A rational local energy for a Hulthén potential with exponential terms

(a) A particle in three dimensions has H = −∇² + V with V = −10/(e^r − 1) + 2e^(−2r) (ħ²/2m = 1). E₀ is its lowest energy. Bound E₀ by Barta's inequality, with a polynomial factor in the positive function, and by a trial state.
(b) As in (a), with V = −10/(e^r − 1) + 6e^(−2r).
(c) As in (a), with V = −10/(e^r − 1) + 10e^(−2r).

Bounds are rounded outwards (lower ones down, upper ones up). Gaps and percentages come from the rounded numbers as printed.

(a) The ground state has no node, so work among s states. On u = rψ, with u(0) = 0, H acts as −u″ + Vu. Put z = 1 − e^(−r) ∈ (0, 1), so that z′ = 1 − z and V = −10/z + 12 − 4z + 2z².

If u > 0 and U = Hu/u, the energy of any gu is ∫u²(g′² + Ug²), so E₀ ≥ inf U.

Take u = φ = z e^(−9r/2). Then
  u′/φ = 1/z − 11/2
  u″/φ = 121/4 − 10/z
  U = −73/4 − 4z + 2z²
  U + 81/4 = 2 − 4z + 2z² = 2(1 − z)² ≥ 0
so E₀ ≥ −81/4 = −20.25.

Take u = (1 − z/3)φ with φ = z e^(−25r/6). Then
  u′/φ = 1/z − 35/6 + 37z/18
  u″/φ = −10/z + 137/4 − 1369z/108
  U = (−227/12 + 505z/108 + 10z²/3 − 2z³/3)/(1 − z/3)
  (3 − z)(U + 383/20) = 7/10 − 461z/90 + 10z² − 2z³ = (z − 1/3)²(693/320 − 2z) + (6241/960)(z − 21/79)² ≥ 0
so E₀ ≥ −383/20 = −19.15.

Upper bound, from the last function. Averaging over the normalized φ², ⟨zⁿ⁺¹⟩/⟨zⁿ⟩ = 3(n + 3)/(3n + 34), so ⟨1/z²⟩ = 434/9, ⟨1/z⟩ = 31/6, ⟨z⟩ = 9/34, ⟨z²⟩ = 54/629, ⟨z³⟩ = 81/2516 and ⟨z⁴⟩ = 729/54094. Then
  norm = ⟨1 − 2z/3 + z²/9⟩ = 1 − 3/17 + 6/629 = 524/629
  kinetic = ⟨1/z² − 35/(3z) + 1373/36 − 1295z/54 + 1369z²/324⟩ = 434/9 − 1085/18 + 1373/36 − 1295/204 + 37/102 = 1025/51
  potential = ⟨−10/z + 56/3 − 118z/9 + 6z² − 16z³/9 + 2z⁴/9⟩ = −155/3 + 56/3 − 59/17 + 324/629 − 36/629 + 81/27047 = −973955/27047
and E₀ ≤ (1025/51 − 973955/27047)/(524/629) < −19.10009.

So −19.15000 ≤ E₀ ≤ −19.10009, a gap of 0.26% of the binding energy. Numerically (uncertified) E₀ ≈ −19.100223. On the same scale the lower bounds −20.25000 and −19.15000 miss it by 6.0% and 0.26%, and the upper by 0.00070%.

(b) Put z = 1 − e^(−r) ∈ (0, 1), so that z′ = 1 − z and V = −10/z + 16 − 12z + 6z².

Take u = φ = z e^(−9r/2). Then
  u′/φ = 1/z − 11/2
  u″/φ = 121/4 − 10/z
  U = −57/4 − 12z + 6z²
  U + 81/4 = 6 − 12z + 6z² = 6(1 − z)² ≥ 0
so E₀ ≥ −81/4 = −20.25.

Take u = (1 − z/2)φ with φ = z e^(−4r). Then
  u′/φ = 1/z − 6 + 3z
  u″/φ = −10/z + 36 − 18z
  U = (−15 − 2z + 12z² − 3z³)/(1 − z/2)
  (2 − z)(U + 215/12) = 35/6 − 263z/12 + 24z² − 6z³ = (z − 7/12)²(17 − 6z) + (7/144 − z/24) ≥ 0
so E₀ ≥ −215/12 > −17.9167.

Take u = (1 − 2z/5 + 7z²/25)φ with φ = z e^(−41r/10). Then
  u′/φ = 1/z − 59/10 + 82z/25 − 497z²/250
  u″/φ = −10/z + 733/20 − 6493z/250 + 35287z²/2500
  U = (−333/20 + 1193z/250 + 2913z²/2500 − 144z³/25 + 42z⁴/25)/(1 − 2z/5 + 7z²/25)
  (25 − 10z + 7z²)(U + 843/50) = 21/4 − 493z/10 + 2943z²/20 − 144z³ + 42z⁴ = (z − 1/4)²[(1 − z)(81 − 42z) + 1799/920] + (8/115)(z − 31/32)² ≥ 0
so E₀ ≥ −843/50 = −16.86.

Upper bound. The mean energy of any trial state is at least E₀. The state u = z e^(−ar) has ⟨zⁿ⁺¹⟩/⟨zⁿ⟩ = (n + 3)/(2a + n + 3), and kinetic energy a(a + 1). So ⟨H⟩ = a(a + 1) − 10(a + 1) + 16 − 36/(2a + 3) + 36/((a + 2)(2a + 3)), which has a minimum near a = 4.31, and a = 13/3 gives E₀ ≤ 208/9 − 160/3 + 16 − 108/35 + 324/665 < −16.8207.

A more flexible state does better. Take u = (1 − 5z/8)φ with φ = z e^(−15r/4), so that u′/φ = 1/z − 6 + 115z/32. Averaging over the normalized φ², ⟨zⁿ⁺¹⟩/⟨zⁿ⟩ = 2(n + 3)/(2n + 21), so ⟨1/z²⟩ = 323/8, ⟨1/z⟩ = 19/4, ⟨z⟩ = 2/7, ⟨z²⟩ = 16/161, ⟨z³⟩ = 32/805 and ⟨z⁴⟩ = 128/7245. Then
  norm = ⟨1 − 5z/4 + 25z²/64⟩ = 1 − 5/14 + 25/644 = 439/644
  kinetic = ⟨1/z² − 12/z + 691/16 − 345z/8 + 13225z²/1024⟩ = 323/8 − 57 + 691/16 − 345/28 + 575/448 = 6955/448
  potential = ⟨−10/z + 57/2 − 1149z/32 + 109z²/4 − 195z³/16 + 75z⁴/32⟩ = −95/2 + 57/2 − 1149/112 + 436/161 − 78/161 + 20/483 = −208609/7728
and E₀ ≤ (6955/448 − 208609/7728)/(439/644) < −16.8252.

So −16.8600 ≤ E₀ ≤ −16.8252, a gap of 0.21% of the binding energy. Numerically (uncertified) E₀ ≈ −16.82653. On the same scale the lower bounds −20.2500, −17.9167 and −16.8600 miss it by 20%, 6.5% and 0.20%, and the upper bounds −16.8207 and −16.8252 by 0.035% and 0.0079%.

(c) Put z = 1 − e^(−r) ∈ (0, 1), so that z′ = 1 − z and V = −10/z + 20 − 20z + 10z².

Take u = φ = z e^(−9r/2). Then
  u′/φ = 1/z − 11/2
  u″/φ = 121/4 − 10/z
  U = −41/4 − 20z + 10z²
  U + 81/4 = 10 − 20z + 10z² = 10(1 − z)² ≥ 0
so E₀ ≥ −81/4 = −20.25.

Take u = (1 − z/2)φ with φ = z e^(−4r). Then
  u′/φ = 1/z − 6 + 3z
  u″/φ = −10/z + 36 − 18z
  U = (−11 − 12z + 20z² − 5z³)/(1 − z/2)
  (2 − z)(U + 35/2) = 13 − 83z/2 + 40z² − 10z³ = (z − 7/10)²(26 − 10z) + (13/50 − z/5) ≥ 0
so E₀ ≥ −35/2 = −17.5.

Take u = (1 − 2z/3 + z²/2)φ with φ = z e^(−23r/6). Then
  u′/φ = 1/z − 37/6 + 97z/18 − 41z²/12
  u″/φ = −10/z + 487/12 − 2251z/54 + 1681z²/72
  U = (−167/12 + 181z/54 + 719z²/72 − 50z³/3 + 5z⁴)/(1 − 2z/3 + z²/2)
  (6 − 4z + 3z²)(U + 1471/100) = 119/25 − 8714z/225 + 15607z²/150 − 100z³ + 30z⁴ = (z − 3/10)²[(1 − z)(52 − 30z) + 11/75] + (167/2500 − 137z/2250) ≥ 0
so E₀ ≥ −1471/100 = −14.71.

Upper bound. The state u = z e^(−ar) has ⟨zⁿ⁺¹⟩/⟨zⁿ⟩ = (n + 3)/(2a + n + 3), and kinetic energy a(a + 1). So ⟨H⟩ = a(a + 1) − 10(a + 1) + 20 − 60/(2a + 3) + 60/((a + 2)(2a + 3)), which has a minimum near a = 4.18, and a = 17/4 gives E₀ ≤ 357/16 − 105/2 + 20 − 120/23 + 96/115 = −26809/1840 < −14.570.

A more flexible state does better. Take u = (1 − z/2)φ with φ = z e^(−15r/4), so that u′/φ = 1/z − 23/4 + 23z/8. Averaging over the normalized φ², ⟨zⁿ⁺¹⟩/⟨zⁿ⟩ = 2(n + 3)/(2n + 21), so ⟨1/z²⟩ = 323/8, ⟨1/z⟩ = 19/4, ⟨z⟩ = 2/7, ⟨z²⟩ = 16/161, ⟨z³⟩ = 32/805 and ⟨z⁴⟩ = 128/7245. Then
  norm = ⟨1 − z + z²/4⟩ = 1 − 2/7 + 4/161 = 17/23
  kinetic = ⟨1/z² − 23/(2z) + 621/16 − 529z/16 + 529z²/64⟩ = 323/8 − 437/8 + 621/16 − 529/56 + 23/28 = 255/16
  potential = ⟨−10/z + 30 − 85z/2 + 35z² − 15z³ + 5z⁴/2⟩ = −95/2 + 30 − 85/7 + 80/23 − 96/161 + 64/1449 = −77425/2898
and E₀ ≤ (255/16 − 77425/2898)/(17/23) < −14.583.

So −14.710 ≤ E₀ ≤ −14.583, a gap of 0.87% of the binding energy. Numerically (uncertified) E₀ ≈ −14.5911. On the same scale the lower bounds −20.250, −17.500 and −14.710 miss it by 39%, 20% and 0.81%, and the upper bounds −14.570 and −14.583 by 0.14% and 0.056%.